Hydrogen in a magic-angle cone with a Robin wall: Temple and Lehmann bounds

In atomic units, H = −½∇² − 1/r acts in the 3D continuum region r < 2, cos θ > 1/√3, with ∂ψ/∂r = −0.25ψ at r = 2 and ψ = 0 on the cone. Enclose E, the second level with the angular factor 3cos²θ − 1. Levels are counted within that sector.

Bounds, including intermediate ones, are rounded outwards (lower ones down, upper ones up). Gaps and percentages come from the printed numbers.

If E < ρ ≤ E₃, the third level, then (H − E)(H − ρ) ≥ 0. That gives Temple's E ≥ ⟨H⟩ − variance/(ρ − ⟨H⟩) whenever ⟨H⟩ < ρ. A polynomial with two nodes whose local energy Hψ/ψ is proved to exceed 13.11 shows that E₃ does too. Rounding down, take ρ = 13.1.

The angular factor is an eigenfunction of the angular Laplacian with eigenvalue −6. Put r = 2x and write the radial function as r² f(x). On 0 < x < 1,
  Hf = [−x f″ − 6f′ − 4f]/(8x).
The measure is x⁶ dx, and f needs f′(1) = −(5/2)f(1). The first three basis functions are
  f₁ = 7 − 5x,  Hf₁ = (1/4)/x + 5/2
  f₂ = 9x − 7x²,  Hf₂ = −(27/4)/x + 31/4 + (7/2)x
  f₃ = 11x² − 9x³,  Hf₃ = −77/4 + (43/2)x + (9/2)x²
i, j | ⟨fᵢ, fⱼ⟩ | ⟨fᵢ, Hfⱼ⟩ | ⟨Hfᵢ, Hfⱼ⟩
1, 1 | 37/36 | 353/336 | 1871/1680
1, 2 | 67/72 | 1957/2016 | 487/420
2, 2 | 47/55 | 2441/2520 | 16609/10080
1, 3 | 419/495 | 259/288 | 1613/1344
2, 3 | 173/220 | 3017/3168 | 40967/20160
3, 3 | 19/26 | 1943/1980 | 43889/15840

The 2×2 secular equation 56336ε² − 395496ε + 343673 = 0 has roots 1.0161 and 6.0043 (rounded up), so E ≤ 6.0043. Lehmann's vector, which maximizes the Temple bound, is near
  f = 37f₁ − 41f₂ = 259 − 554x + 287x²,
  Hf = 286/x − 901/4 − (287/2)x,
with ⟨H⟩ ≈ 6.0040 and variance 2.366. Subtracting 2.366/7.096 ≈ 0.3334 gives E ≥ 5.670.
The 3×3 secular equation ε³ − 20.80765ε² + 101.9380ε − 83.13100 ≈ 0 has roots 1.0159, 5.8839 and 13.908 (rounded up), so E ≤ 5.8839. Lehmann's vector is near
  f = 19f₁ − 32f₂ + 12f₃ = 133 − 383x + 356x² − 108x³,
  Hf = (883/4)/x − 863/2 + 146x + 54x²,
with ⟨H⟩ ≈ 5.912 and variance 0.7624. Subtracting 0.7624/7.188 ≈ 0.106 gives E ≥ 5.806.

More polynomials close the gap, which is given relative to Δ = E₃ − E ≈ 7.26:
functions | Ritz upper | Temple with Ritz's vector | Lehmann lower | gap/Δ | seconds
2 | 6.01 | 5.67 | 5.67 | 0.047 | 0.002
3 | 5.884 | 5.798 | 5.815 | 0.0095 | 0.003
4 | 5.8533 | 5.8444 | 5.8499 | 4.7e-4 | 0.004
5 | 5.85192 | 5.85126 | 5.85165 | 3.7e-5 | 0.004
7 | 5.85183357 | 5.85183230 | 5.85183270 | 1.2e-7 | 0.008
9 | 5.85183348865 | 5.85183348769 | 5.85183348795 | 9.6e-11 | 0.01

At ρ = 13.1, raising the lower bound from 5.815 to 5.85183348795 closes 53% of the 3-function gap.

Local-energy bounds on the same level with ∂ψ/∂r = −σψ at r = 2:
σ | lower | upper
0 | 5.7100 | 5.7101
0.5 | 5.9932 | 5.9933
5 | 7.7351 | 7.7352
∞ (ψ = 0) | 9.3141 | 9.3142